A massless particle in a cored logarithmic potential: local-energy bounds for a nonlocal operator

In the continuum in three dimensions (ħ = c = 1), H = |p| + V(r), where |p| = √(−∇²) and V = 10 ln(1 + r²). Bound the lowest level E for ℓ = 0, ℓ = 1 and ℓ = 3. Gaps are relative to the kinetic energy.

Bounds are rounded outwards (lower ones down, upper ones up). Gaps come from the printed numbers.

Dividing out r^ℓ turns each sector into the radial problem in D = 3 + 2ℓ dimensions. The kernel of |p| is negative off the diagonal, so Barta's inequality survives: E ≥ inf L, with L = V + (|p|ψ)/ψ, for any positive ψ. Take ψ = z^h Q(z), with z = a²/(a² + r²), h = (D + 1)/2 and a polynomial Q. Since z^h is the Poisson kernel, |p| acts on it by a derivative in a, and further derivatives give |p|z^(h+j) = z^h Tⱼ(z)/a, with T₀ = 2hz − 1 and Tⱼ₊₁ = Tⱼ + [Tⱼ/2 − (1 − z)(hTⱼ + zTⱼ′)]/(h + j). For each number of terms, a is chosen anew and linear programs choose Q, which is rounded to integers, and interval arithmetic proves each infimum. The tables show L at a few radii, the Ritz upper bound from the same functions, and the gap between the two bounds.

For ℓ = 0, D = 3, and the recursion starts with T₀ = −1 + 4z, T₁ = −1/4 − 2z + 6z², T₂ = −1/8 − z/2 − 3z² + 8z³ and T₃ = −5/64 − z/4 − 3z²/4 − 4z³ + 10z⁴.
- a = 0.6 and Q = 1 give L = V + (−5 + 20z)/3 ≥ 4.43, tightest at r ≈ 0.41. This ψ has ⟨|p|⟩ = 5/2 and ⟨V⟩ ≈ 2.6032.
- a = 0.8 and Q = 1 + 116z give L = V + (−75 − 570z + 1740z²)/(2Q) ≥ 4.57, tightest at r ≈ 0.33.
- a = 1 and Q = 5 − 23z + 36z² give L = V + (−15 + 192z − 984z² + 1152z³)/(4Q) ≥ 4.778, tightest at r ≈ 0.32.
- a = 1.2 and Q = 69 − 600z + 2492z² − 3876z³ + 3013z⁴ + 2174z⁵ give L ≥ 4.79931, tightest at r ≈ 0.34 and 0.77.
- With four terms the search removed under 15% of the error, so no bound is listed.
terms | L(0.08) | L(0.25) | L(0.5) | L(1) | L(2.5) | lower | upper | gap | lower bound's time
1 | 4.95 | 4.62 | 4.50 | 7.03 | 18.51 | 4.43 | 5.104 | 22% | 5 ms
2 | 4.67 | 4.59 | 4.69 | 6.58 | 15.01 | 4.57 | 4.818 | 8.1% | 0.1 s
3 | 4.790 | 4.780 | 4.790 | 4.831 | 19.39 | 4.778 | 4.8048 | 0.88% | 0.2 s
6 | 4.79973 | 4.79939 | 4.79950 | 4.80271 | 9.172 | 4.79931 | 4.799637 | 0.011% | 0.3 s
With up to eight terms Ritz reaches 4.799637, which leaves a gap of 0.011% of the kinetic energy, itself about 3.05.

For ℓ = 1, D = 5, and the recursion starts with T₀ = −1 + 6z, T₁ = −1/6 − 2z + 8z², T₂ = −1/16 − 3z/8 − 3z² + 10z³ and T₃ = −1/32 − 3z/20 − 3z²/5 − 4z³ + 12z⁴.
- a = 0.6 and Q = 1 give L = V + (−5 + 30z)/3 ≥ 6.4, tightest at r ≈ 0.58. This ψ has ⟨|p|⟩ = 25/6 and ⟨V⟩ ≈ 2.7878.
- a = 0.8 and Q = 1 + 182z give L = V + (−235 − 2685z + 10920z²)/(6Q) ≥ 6.62, tightest at r ≈ 0.53.
- a = 1 and Q = 3 − 19z + 39z² give L = V + (−109 + 1986z − 12912z² + 18720z³)/(48Q) ≥ 6.802, tightest at r ≈ 0.54.
- a = 1 and Q = 9 − 49z + 89z² − 19z³ give L = V + (−2785 + 58308z − 310848z² + 463680z³ − 109440z⁴)/(480Q) ≥ 6.817, tightest at r ≈ 0.47.
- a = 1.2 and Q = 180 − 1753z + 7142z² − 13895z³ + 13763z⁴ − 1533z⁵ give L ≥ 6.83514, tightest at r ≈ 0.42 and 0.81.
terms | L(0.1) | L(0.3) | L(0.6) | L(1.2) | L(3) | lower | upper | gap | lower bound's time
1 | 8.16 | 7.20 | 6.41 | 9.25 | 21.74 | 6.4 | 6.955 | 13% | 4 ms
2 | 7.23 | 6.89 | 6.65 | 8.84 | 18.37 | 6.62 | 6.846 | 5.3% | 0.1 s
3 | 6.947 | 6.865 | 6.808 | 6.851 | 22.74 | 6.802 | 6.8369 | 0.81% | 0.3 s
4 | 6.863 | 6.832 | 6.825 | 7.073 | 23.19 | 6.817 | 6.8363 | 0.45% | 0.3 s
6 | 6.83585 | 6.83529 | 6.83529 | 6.84205 | 21.69 | 6.83514 | 6.835500 | 0.0084% | 0.5 s
With up to eight terms Ritz reaches 6.835498, which leaves a gap of 0.0083% of the kinetic energy, itself about 4.30.

For ℓ = 3, D = 9, and the recursion starts with T₀ = −1 + 10z, T₁ = −1/10 − 2z + 12z², T₂ = −1/40 − z/4 − 3z² + 14z³ and T₃ = −1/112 − z/14 − 3z²/7 − 4z³ + 16z⁴.
- a = 0.8 and Q = 1 give L = V + (−5 + 50z)/4 ≥ 9.8, tightest at r ≈ 0.65. This ψ has ⟨|p|⟩ = 45/8 and ⟨V⟩ ≈ 4.6182.
- a = 1 and Q = 1 − 11z + 89z² give L = V + (−17 + 78z − 3192z² + 9968z³)/(8Q) ≥ 9.96, tightest at r ≈ 0.72.
- a = 1.2 and Q = 1 + 1514z − 7199z² + 10349z³ give L = V + (−36303 − 1096180z + 19784640z² − 79621920z³ + 92727040z⁴)/(672Q) ≥ 10.0819, tightest at r ≈ 0.58.
- a = 1 and Q = 140 − 528z − 2176z² + 16271z³ − 18395z⁴ + 6356z⁵ give L ≥ 10.08929, tightest at r ≈ 0.48, 0.78 and 1.2.
- With two terms the search removed under 15% of the error, so no bound is listed.
terms | L(0.12) | L(0.4) | L(0.8) | L(1.5) | L(4) | lower | upper | gap | lower bound's time
1 | 11.12 | 10.23 | 9.95 | 13.30 | 27.56 | 9.8 | 10.244 | 7.1% | 5 ms
3 | 10.76 | 10.29 | 9.98 | 11.69 | 24.28 | 9.96 | 10.096 | 2.2% | 0.2 s
4 | 10.1250 | 10.0914 | 10.0893 | 11.349 | 27.75 | 10.0819 | 10.09100 | 0.15% | 0.3 s
6 | 10.1634 | 10.09116 | 10.08935 | 10.257 | 28.19 | 10.08929 | 10.09088 | 0.026% | 0.4 s
With up to eight terms Ritz reaches 10.09088, which leaves a gap of 0.026% of the kinetic energy, itself about 6.22.

The step from ℓ = 0 to ℓ = 1 is between 2.03550 and 2.03619.